Bounds on ground-state correlations in the Hubbard model with correlated hopping on the two-leg ladder at n = 2/3

Spin-½ electrons move on an infinite one-dimensional lattice with sites A and B in each cell. Each cell's bonds, with the far end's cell offset in brackets, are of two types:
  α (legs): A–A(1), B–B(1), with t = 1, κ = 0.6
  β (rungs): A–B, with t = 1.5, κ = 0.9
Each site has three bonds.

  H = Σ_bonds [−t T_ij + κ(X_ij + X_ji)] + Σ_sites U d_i,

with T_ij = Σ_σ (c†_iσ c_jσ + h.c.), n_i = n_i↑ + n_i↓, d_i = n_i↑ n_i↓ and X_ij = Σ_σ (c†_iσ c_jσ + h.c.) n_i,−σ. Here U = 4. There are n = 2/3 electrons per site, or 4/3 per cell, and e is the ground-state energy per site. What can be proved about ⟨d(A0)⟩ and ⟨T(A0,A1)⟩ and about other local means, in any ground state averaged over the translations and point symmetries of H? Sites are named by position, so B1 is site B of cell 1.

Bounds and proved ranges are rounded outwards (lower ends down, upper ends up). Percentages and ratios come from the printed numbers.

Averaging also over spin rotations changes none of the means bounded here. The state's expectation values (moments) have the given density, and obey four more kinds of constraint. Minimizing and maximizing a mean over all symmetric moments that do so is a semidefinite program, whose dual certifies the range.

Positivity: ⟨O†O⟩ ≥ 0 for every O on one bond, and for all linear combinations of the following. Operators are taken from windows: those of radius 0 to 3, counted in bonds, around the sites A0 B0 A1 hold 3, 7, 11 and 15 sites. The largest supplies c_i; b_i. That of radius 1 supplies S_i; {n_i, n_i²}; c_i c_i; c†_i c_j; c_i c_j; ñ_i c_j; S_i c_j; c†_i c_j c_j; S_i S_j. Here a pair i, j is a bond; ñ_i = n_i − 1; b_iσ = (2n_i,−σ − 1)c_iσ; S is the spin. Adjoints and all spin components are included. Positivity is also imposed for all O on the sites A0 B0 A1 B1. These involve 774 moments and give e ≥ −0.976.

Energy: a ground state lies below every trial state. Uncorrelated sites, filled at random so as to minimize just the on-site terms, have energy 0. A Hartree–Fock state (local spins up to 0.33, a net spin of 0.33 per site) gives e ≤ −0.775. Matrix-product states of bond dimension 16, 40 and 100 give e ≤ −0.861, −0.869 and −0.871. So the moments' energy is held below −0.871.

Stationarity: ⟨[H, O]⟩ = 0 for every number-conserving O. A search among O of low degree gave two independent equations with no new moments, raising the bound to −0.975.

Stability: the state is a ground state of H − μN for some chemical potential μ, so ⟨O†[H − μN, O]⟩ ≥ 0. This is imposed for linear combinations of one-site operators from the window of radius 1. Since μ is unknown, they have to conserve N. For Hermitian O it is the sum rule ⟨[O, [H, O]]⟩ ≥ 0, and with Y_ij = Σ_σ (c†_iσ c_jσ + h.c.)(n_i,−σ − n_j,−σ)²:
  O = d(A0) gives −0.3⟨X(A0,B0)⟩ + 0.45⟨Y(A0,B0)⟩ − 0.4⟨X(A0,A1)⟩ + 0.6⟨Y(A0,A1)⟩ ≥ 0;
  O = n(A0) gives 1.5⟨T(A0,B0)⟩ − 1.8⟨X(A0,B0)⟩ + 2⟨T(A0,A1)⟩ − 2.4⟨X(A0,A1)⟩ ≥ 0.

The table has the proved ranges as constraints are added, and then as some are weakened again.
constraints | ⟨d(A0)⟩ | ⟨T(A0,A1)⟩ | seconds
single bonds and energy | 0.0000 to 0.1481 | −0.004 to 1.334 | 0.1
positivity and energy | 0.0000 to 0.0470 | 0.353 to 0.884 | 5
+ stationarity | 0.0006 to 0.0419 | 0.385 to 0.817 | 6
+ stability | 0.0006 to 0.0419 | 0.385 to 0.817 | 6
all four, with the mean-field ceiling −0.775 | 0.0000 to 0.0658 | 0.245 to 0.880 | 5
no energy ceiling | 0.0000 to 0.3334 | −0.421 to 0.946 | 5
no energy ceiling and no stability | 0.0000 to 0.3334 | −1.012 to 0.946 | 4
For ⟨d(A0)⟩, stationarity narrows the range by 12%. With no ceiling it is 8.1 times as wide. For ⟨T(A0,A1)⟩, stationarity narrows the range by 19%. With no ceiling it is 3.2 times as wide, and there stability cuts 30% of the range.

With all constraints, and P_ij = c†_i↑ c†_i↓ c_j↓ c_j↑ + h.c., the proved ranges are these, beside uncertified values.
mean | bonds apart | proved range | best trial state | mean field
⟨d(A0)⟩ | 0 | 0.0006 to 0.0419 | 0.0127 | 0.0000
⟨T(A0,A1)⟩ | 1 | 0.385 to 0.817 | 0.490 | 0.277
⟨T(A0,B0)⟩ | 1 | 0.344 to 0.991 | 0.883 | 0.665
⟨T(A0,A2)⟩ | 2 | −0.439 to 0.496 | −0.188 | 0.137
⟨T(A0,B1)⟩ | 2 | −0.174 to 0.466 | 0.329 | −0.275
⟨S(A0)·S(A1)⟩ | 1 | −0.226 to 0.089 | −0.003 | 0.106
⟨S(A0)·S(B0)⟩ | 1 | −0.318 to 0.088 | −0.254 | 0.083
⟨S(A0)·S(A2)⟩ | 2 | −0.412 to 0.250 | −0.010 | 0.110
⟨S(A0)·S(B1)⟩ | 2 | −0.308 to 0.078 | −0.083 | 0.106
⟨n(A0) n(B0)⟩ | 1 | 0.296 to 0.480 | 0.364 | 0.334
⟨n(A0) n(A1)⟩ | 1 | 0.309 to 0.476 | 0.402 | 0.425
⟨n(A0) n(B1)⟩ | 2 | 0.342 to 0.548 | 0.432 | 0.426
⟨n(A0) n(A2)⟩ | 2 | 0.256 to 0.633 | 0.436 | 0.440
⟨P(A0,B0)⟩ | 1 | −0.044 to 0.063 | 0.024 | 0.000
⟨P(A0,A1)⟩ | 1 | −0.044 to 0.059 | 0.003 | 0.000
⟨P(A0,A2)⟩ | 2 | −0.081 to 0.084 | 0.0004 | 0.000

The sign of the spin correlation is left open for ⟨S(A0)·S(A1)⟩, ⟨S(A0)·S(B0)⟩, ⟨S(A0)·S(A2)⟩ and ⟨S(A0)·S(B1)⟩. The ranges exclude the mean-field value of ⟨d(A0)⟩, ⟨T(A0,A1)⟩, ⟨T(A0,B1)⟩, ⟨S(A0)·S(A1)⟩ and ⟨S(A0)·S(B1)⟩. The energy itself is known to 12% of the 0.871 gained over the uncorrelated sites: −0.975 ≤ e ≤ −0.871.